Random isotopes in a harmonic square lattice: the zero-point energy

Atoms of mass 1 on the infinite square lattice have one displacement x each. A site has 4 neighbours. A bond costs ½K(x_i − x_j)², with K = 1. Independently, with probability 1/4, each atom has its mass multiplied by 9.
Bound the quantum ground-state energy per atom, e, with ħ = 1.

Bounds and ranges, including those in percent, are rounded outwards (lower ends down, upper ends up). Gaps and other percentages come from the printed bounds.

Let ξ = 1 or 1/9 be the factor on an atom's inverse mass, so that ξ_k = ⟨ξᵏ⟩ = 7/9, 61/81, 547/729, 4921/6561, 44287/59049. With D the force-constant matrix in mass-weighted coordinates, e = ½ tr √D per atom. This is 0.95806 to 0.95810 if every ξ = 1, and 0.31935 to 0.31937 if every ξ = 1/9. It is jointly concave in the ξ's and, as a trace norm, jointly convex in their square roots. By Jensen's inequality, the uniform crystal with ξ = 7/9 gives e ≤ 0.8450, and that with ξ = 25/36 = ⟨√ξ⟩² gives e ≥ 0.7983. The latter is also the energy of two pure domains, up to rounding.

At most μ₀ = 1 mode per atom can have ω > 0. The moments μ_k = tr Dᵏ per atom are sums over closed walks on the atoms. Staying has the weight 4/m, and stepping along a bond −K/m. Using one atom j times brings a factor ξ_j:
μ₁ = 4ξ₁ = 28/9
μ₂ = 16ξ₂ + 4ξ₁² = 1172/81
μ₃ = 64ξ₃ + 48ξ₁ξ₂ = 55504/729
μ₄ = 256ξ₄ + 256ξ₁ξ₃ + 132ξ₂² + 24ξ₁²ξ₂ + 8ξ₁⁴ = 2822116/6561
μ₅ = 1024ξ₅ + 1280ξ₁ξ₄ + 1360ξ₂ξ₃ + 240ξ₁²ξ₃ + 240ξ₁ξ₂² + 160ξ₁³ξ₂ ≈ 2554.706

Now 2e sums ω over the modes, and μ_k sums ω²ᵏ. By Hölder's inequality, e ≤ ½√(μ₀μ₁) ≤ 0.8820 and e ≥ ½√(μ₁³/μ₂) ≥ 0.7213. Polynomials that are nonnegative for ω ≥ 0 and have no odd power beyond ω, summed over the modes, do better:
(ω − 1)²(ω − 2.5)²(ω² + 7ω + 14.75) = ω⁶ − 17ω⁴ + 138.1875ω² − 214.375ω + 92.1875 ≥ 0, so 428.75e ≤ 92.1875μ₀ + 138.1875μ₁ − 17μ₂ + μ₃, or e ≤ 0.8217.
ω(ω − 1.5)²(ω − 2.5)²(316ω³ + 2528ω² + 7201ω + 7680) = 316ω⁸ − 5597ω⁶ + 36387.25ω⁴ − 129135.9375ω² + 108000ω ≥ 0, so 216000e ≥ 129135.9375μ₁ − 36387.25μ₂ + 5597μ₃ − 316μ₄, or e ≥ 0.7661.

Such polynomials with n double roots need the moments up to μ_2n, and the best roots are Gauss nodes. The moments are exact, from an expansion in the fluctuations of ξ with the listed number of terms.
n | μ_2n/μ_(2n−1) | terms | e ≥ | e ≤ | gap/upper bound | seconds from n − 1 to n
2 | 5.65 | 110 | 0.767 | 0.820 | 6.5% | 0.002
3 | 6.16 | 604 | 0.7838 | 0.8072 | 2.9% | 0.003
4 | 6.48 | 3062 | 0.7925 | 0.8042 | 1.5% | 0.007
5 | 6.69 | 14810 | 0.7969 | 0.8032 | 0.78% | 0.03
6 | 6.84 | 70116 | 0.7988 | 0.8027 | 0.49% | 0.1
8 | 7.02 | 1503882 | 0.80027 | 0.80218 | 0.24% | 4
In all, 0.80027 ≤ e ≤ 0.80218.

The random mixture lies 0.2% to 0.5% above two pure domains, so zero-point motion strictly favours demixing. At other probabilities, with n = 7 or the domains for the lower bound:
probability | μ₁ | μ₂ | e ≥ | e ≤ | excess over domains
0.1 | 164/45 | 17.740 | 0.89449 | 0.89632 | 0.02% to 0.24%
0.5 | 20/9 | 28/3 | 0.6401 | 0.6437 | 0.2% to 0.8%
0.75 | 4/3 | 124/27 | 0.4794 | 0.4829 | 0.07% to 0.81%
0.9 | 0.8 | 436/225 | 0.38322 (domains) | 0.38526 | at most 0.54%